A nuclear rotor with two frozen quasiparticles at spin 13: bounds from sums of squares

A rigid core with rotational constants a_k = 2, 6, 1 carries a fixed angular momentum j = (9/2, 0, 9/2). Its energy is Σ a_k (S_k − j_k)², less the constant 60.75. On the 27 states of S = 13, with [S_x, S_y] = iS_z,
H = 2 S_x² + 6 S_y² + S_z² − 18 S_x − 9 S_z.
Bound the lowest eigenvalue E.

Bounds are rounded outwards (lower ones down, upper ones up). Gaps and percentages come from the printed numbers, unless stated otherwise.

A coherent state along the unit vector n has ⟨S_x²⟩ = 162.5 n_x² + 6.5, so ⟨H⟩ = 325 n_x² + 975 n_y² + 162.5 n_z² − 234 n_x − 117 n_z + 58.5. At n = (0.51, 0, √0.7399), E ≤ 43.3. At the unrounded minimum the curvatures of ⟨H⟩/S are 29.00 and 135.4, so harmonic fluctuations would lower its 43.28 by (√135.4 − √29.00)²/4, to 33.51 (uncertified). With m the projection on the unrounded best n, the states m = 12 and 11 lie 82.2 and 159 above m = 13, and |⟨13|H|11⟩| ≈ 38.4. Mixing m ≥ 11 gives E ≤ 34.52, m ≥ 9 gives E ≤ 33.07, m ≥ 5 gives E ≤ 32.72 and m ≥ −3 gives E ≤ 32.70.

Berezin–Lieb. H is an integral over coherent-state projectors, which resolve the identity, of a function found by S_x → 14 n_x and S_x² → 14·14.5 n_x² − 7. So E is at least that function's minimum on the sphere. The function is 406 n_x² + 1218 n_y² + 203 n_z² − 252 n_x − 126 n_z − 63. Adding −131.95 (n² − 1) and completing squares, E ≥ −63 + 131.95 − 126²/274.05 − 63²/71.05 ≥ −44.9.

Real squares. Adding −0.62 times the Casimir S_x² + S_y² + S_z² = 182 gives H − 112.84 = 1.38 S_x² + 5.38 S_y² + 0.38 S_z² − 18 S_x − 9 S_z. Completing each square, E ≥ 112.84 − 9²/1.38 − 4.5²/0.38 ≥ 0.8. Equality would need the sharp values S_x ≈ 6.52, S_y = 0 and S_z ≈ 11.8, against ΔS_x ΔS_y ≥ |⟨S_z⟩|/2 ≈ 5.9.

Complex squares are positive too, and bring in the commutators:
A = 1.299 S_x + 2.52 iS_y − 8.825, A†A = 1.687401 S_x² + 6.3504 S_y² − 22.92735 S_x − 3.27348 S_z + 77.880625,
B = 0.299 S_z − 0.35 iS_y − 3.24, B†B = 0.1225 S_y² + 0.089401 S_z² − 0.10465 S_x − 1.93752 S_z + 10.4976.
With −0.701 times the Casimir,
H − 127.582 = 1.299 S_x² + 5.299 S_y² + 0.299 S_z² − 18 S_x − 9 S_z = A†A/1.299 + B†B/0.299 + r S_y² − 8.825²/1.299 − 3.24²/0.299,
where r = 5.299 − 2.52²/1.299 − 0.35²/0.299 ≈ 0.00062 > 0. So E ≥ 127.582 − 8.825²/1.299 − 3.24²/0.299 ≥ 32.51.

Diagonalization gives E ≤ 32.6965, which is about 10.6 below the best coherent state's 43.28. Gaps are shares of that 10.6. The ground state's unrounded moments give ⟨A†A/1.299⟩ ≈ 0.029, ⟨B†B/0.299⟩ ≈ 0.15 and ⟨r S_y²⟩ ≈ 0.0018. The harmonic estimate is too high by 7.7%. The best sums of squares of polynomials of degree d in the spin give these bounds, beside the (uncertified) moments of their dual solutions. Each row has its own certificate, which isn't printed, so d = 1 can beat the rounded squares above.
d | operators | E ≥ | gap | ⟨S_x²⟩ | ⟨S_y²⟩ | ⟨S_z²⟩ | ⟨S_x⟩ | ⟨S_z⟩ | time
1 | 4 | 32.5222 | 1.6% | 56.69 | 2.81 | 122.50 | 6.79 | 10.88 | 20 ms
2 | 9 | 32.6960 | 0.0047% | 56.32 | 2.86 | 122.82 | 6.78 | 10.88 | 60 ms
exact | – | 32.6964 | – | 56.32 | 2.86 | 122.82 | 6.78 | 10.88 | –

For other spins, with the linear terms multiplied by S/13, the energy, that scale and each method's gap are below. The row S = 13 uses the figures above, and the others unrounded ones.
S | E ≤ | scale | Berezin–Lieb | real squares | d = 1 | d = 2
3 | 8.4 | 2.84 | 696% | 241% | 20% | 0.25%
13/2 | 17.9 | 5.55 | 721% | 281% | 3.3% | 0.053%
13 | 32.7 | 10.6 | 732% | 301% | 1.6% | 0.0047%
26 | 51.8 | 20.7 | 736% | 311% | 0.84% | ≤0.01%
52 | 47.3 | 41.0 | 738% | 316% | 0.42% | ≤0.01%